Bose–Hubbard model on the comb at filling 1/3

Each site of the infinite comb (a backbone of A sites, each with one B site hanging from it) holds any number of bosons, n = b†b. An A site (1/2 of all) has 2 backbone bonds and 1 tooth bond, and a B site has 1 tooth bond.
H = −Σ_backbone K_ij − 2 Σ_tooth K_ij + Σ u_i, with K_ij = b_i†b_j + h.c. and u = 10n(n − 1), to which B sites add 8n.
Bound e, the lowest energy per site at mean density ⟨n⟩ = 1/3.

Bounds and percentage ranges are rounded outwards (lower ends down, upper ends up). Gaps and other percentages come from the printed numbers.

Anderson's bound writes H as a sum of overlapping cluster Hamiltonians h, each at least its lowest level. A chemical potential handles the density: replacing u by v = u + 0.9n shifts e by 0.3. Each h conserves N = Σ n, so small N can be diagonalized (levels at or near the minimum are rounded down, to certified floors). For the tail of large N, h is bounded by a sum of one-site floors, since ±K_ij ≤ n_i + n_j.
A backbone bond has h = −K₁₂ + ¼(v₁ + v₂). On |1, 1⟩, |2, 0⟩ (symmetrized) it is [0.45, −2; −2, 5.45]. For N = 0…2 the lowest levels are 0, −0.7751, −0.252. For whole n the floor is 2.5n² − 3.275n ≥ 5n − 6.55 on each end, so h ≥ 5N − 13.1, which is at least 1.9 from N = 3 on.
A tooth bond, from A to B, has h = −2K₁₂ + ½v₁ + v₂. On |0, 2⟩, |1, 1⟩, |2, 0⟩ it is [37.8, −2√2, 0; −2√2, 9.35, −2√2; 0, −2√2, 10.9]. For N = 0…2 the lowest levels are 0, 0.0005, 7.025. For whole n the floor is 5n² − 6.55n ≥ 8n − 9.55 on A and 10n² − 3.1n ≥ 8n − 1.1 on B, so h ≥ 8N − 10.65, which is at least 5.35 from N = 2 on.
So e ≥ −0.3 + 1/2 × (−0.7751) + 1/2 × 0 ≥ −0.688.

For the star of bonds around an A site, let h be 0.55u + 0.26n at the centre, plus the mean of 0.45u + 0.23n − K over its 2 backbone neighbours, plus u + 0.49n − 2K for its tooth neighbour. For N = 0…3 the lowest levels are 0, −0.751, −0.7516, −0.263. For whole n the floor is 5.5n² − 8.24n ≥ 4n − 6.74 on the centre, 2.25n² − 2.635n ≥ 4n − 4.385 on each of 2 tips and 10n² − 3.51n ≥ 4n on one tip, so h ≥ 4N − 15.51, which is at least 0.49 from N = 4 on. The stars add up to H with u replaced by u + 0.49n, so e ≥ −49/300 + 1/2 × (−0.7516) ≥ −0.540.

Trial states bound e from above. The best Gutzwiller product of one-site states that was found has probabilities P(0), P(1), … ≈ 0.362, 0.632, 0.006, <0.001, … with |⟨b⟩| = 0.57 on A, and 0.978, 0.022, <0.001, … with |⟨b⟩| = 0.15 on B. From its unrounded amplitudes, on-site energy 0.152 and hopping −0.49 give e ≤ −0.338. Products of clusters of 2 sites, holding all the tooth bonds, give −0.404. Matrix-product states of bond dimension 2, 4, 8 and 12 give −0.456, −0.470, −0.472 and −0.472.

In the table, a cluster's bonds first have equal weights within a class, each with its share of its ends. Then each u, n and bond gets its own weight. The chemical potential is optimized for every entry. Sectors up to the listed N (lower for a row's smaller clusters) are certified one by one, on symmetric states, which hold the lowest level by Perron–Frobenius. A double star is a bond and every bond that touches it. A ball of radius 2 has the sites within two steps of one, and their bonds. Gaps from the reweighted bounds to −0.472 are relative to T = 0.644, the size of the hopping energy in the matrix-product state.
clusters | sites | N ≤ | states in the largest sector | e ≥ (equal) | e ≥ (reweighted) | gap | seconds
bonds | 2, 2 | 24 | 25 | −0.688 | −0.581 | 17% | 0.4
stars | 4 | 6 | 50 | −0.551 | −0.540 | 11% | 0.2
sections 2 sites long | 4 | 6 | 44 | −0.543 | −0.543 | 11% | 0.07
sections 3 sites long | 6 | 9 | 1036 | −0.542 | −0.537 | 10% | 0.6
double stars | 6, 4 | 9 | 1001 | −0.530 | −0.501 | 4.5% | 1
sections 4 sites long | 8 | 11 | 15912 | −0.503 | −0.498 | 4.0% | 2
balls of radius 2 | 8, 4 | 11 | 16038 | −0.527 | −0.493 | 3.3% | 4

Once averaged over the lattice's symmetries, a state has the same ⟨n⟩, ⟨u⟩ and ⟨K⟩ throughout each class, and reweighting exploits that. The optimum of the equally weighted balls of radius 2 has these uncertified averages (leaving out a cluster whose bonds' best weights are nearly 0, where any missing share lies):
part | averages | its best share of the class's u or K
α: 1 A site of degree 3 | ⟨n⟩ = 0.69, ⟨u⟩ = 0.06 | 0.35
β: 2 A sites of degree 3 | ⟨n⟩ = 0.62, ⟨u⟩ = 0.06 | 0.50
γ: 1 B site of degree 1 | ⟨n⟩ = 0.04, ⟨u⟩ = 0.28 | 0.42
δ: 2 A sites of degree 1 | ⟨n⟩ = 0.48, ⟨u⟩ = 0.11 | 0.14
ε: 2 B sites of degree 1 | ⟨n⟩ = 0.03, ⟨u⟩ = 0.25 | 0.58
2 backbone bonds α–β | ⟨K⟩ = 0.64 | 0.69
1 tooth bond α–γ | ⟨K⟩ = 0.31 | 0.42
2 backbone bonds β–δ | ⟨K⟩ = 0.92 | 0.30
2 tooth bonds β–ε | ⟨K⟩ = 0.28 | 0.58
After reweighting, ⟨u⟩ = 0.10 on A sites, ⟨u⟩ = 0.25 on B sites, ⟨K⟩ = 0.77 on backbone bonds and ⟨K⟩ = 0.28 on tooth bonds. Leaving the weights of n, of u or of the bonds unoptimized gives −0.498, −0.506 or −0.513. With all weights free, also making equivalent sites agree on every P(n) up to n = 4 adds nothing visible. Thus −0.493 ≤ e ≤ −0.472, and the Gutzwiller bound is too high by 20% to 25% of T.

With the hopping scaled by s, using reweighted double stars:
s | e ≥ | Gutzwiller e ≤ | its largest |⟨b⟩|
1/4 | −0.088 | −0.061 | 0.49
1/2 | −0.203 | −0.135 | 0.51
3/4 | −0.342 | −0.227 | 0.54
5/4 | −0.679 | −0.472 | 0.60
3/2 | −0.872 | −0.629 | 0.62
2 | −1.291 | −0.998 | 0.65
As e is concave in s, the true hopping energy at s = 1 is at least (−0.872 + 0.472)/0.5 = −0.8 and at most (−0.472 + 0.203)/0.5 = −0.538.